Inner projections for two electrons on a sphere

Two electrons on the surface of a sphere in ℝ³ have H = −½(∇₁² + ∇₂²) + V, with V = 0.8/r along the chord r, for unit radius. For a radius of 0.8 bohr the energy is E/0.64 hartree. E is the second level of symmetry ¹D°, whose states are functions of r times (x₁y₂ − x₂y₁)(z₁ − z₂) + (x₁z₂ − x₂z₁)(y₁ − y₂).

Bounds are rounded outwards (lower ones down, upper ones up). Gaps come from the printed numbers.

Write the state as f(r) times the free state with orbital momenta 1 and 2. On f, H = 4 + K + V, and means ⟨…⟩ have the weight r⁵(4 − r²) on [0, 2]. Here Krᵏ = ¼k(k + 8) rᵏ − k(k + 4) rᵏ⁻², so Kr = −5/r + (9/4)r and Kr² = −12 + 5r². Its levels are 0, 5, 12, 21, … ⟨Krᵏ⟩ = 0 and ⟨r⟩ = 32/21 give ⟨r⁻¹⟩ = 24/35, ⟨r²⟩ = 12/5, ⟨r³⟩ = 128/33, ⟨r⁴⟩ = 32/5 and ⟨r⁵⟩ = 1536/143.

Schwarz's inequality gives V ≥ |g⟩⟨g|/⟨g²/V⟩ for any g. Choosing g = (K − ε)f makes this weaker repulsion solvable: it lifts as many of K's levels above ε as the quadratic form G = ⟨fg⟩ + ⟨g²/V⟩ has negative directions. Try f = 1 − (5/12)r², with Kf = 5 − (25/12)r² and 1/V = r/0.8:
⟨f²⟩ = ⟨1 − (5/6)r² + (25/144)r⁴⟩ = 1 − 2 + 10/9 = 1/9
⟨rf²⟩ = ⟨r − (5/6)r³ + (25/144)r⁵⟩ = 32/21 − 320/99 + 800/429 = 128/819.
So G = (160/819)(ε − 5)² − (1/9)(ε − 5), negative from 5.000 to 5.569. Hence E − 4 ≥ 5.568.

At ε = 5.637, one of two levels must be lifted:
f = 1 + 0.295r − 0.6r²
g = −1.475/r + 1.563 − 0.999165r + 0.3822r²
⟨fg⟩ ≈ ⟨−1.475/r + 1.12788 + 0.34692r − 0.850354r² + 0.712248r³ − 0.22932r⁴⟩ ≈ −0.10075
⟨g²/V⟩ ≈ ⟨2.71953/r − 5.76356 + 6.73813r − 5.3136r² + 2.74136r³ − 0.954702r⁴ + 0.182596r⁵⟩ ≈ 0.10062.
G ≈ −0.00013 < 0, so E − 4 ≥ 5.637. Bazley's projection on 2, 3, 4, 8 and 16 of K's eigenfunctions gives 5.592, 5.629, 5.6362, 5.63959 and 5.6397921.

Building f from the first n of 1, r, r², …, with Rayleigh–Ritz in the same, encloses E − 4. Gaps are relative to V's shift of this level, about 0.640.
n | lower | upper | gap | time
3 | 5.6378 | 5.6400 | 0.34% | 10 ms
4 | 5.639791 | 5.639803 | 0.0019% | 10 ms
6 | 5.6398019606 | 5.6398019630 | 3.8×10⁻⁷% | 20 ms
So 9.6398019606 ≤ E ≤ 9.6398019630.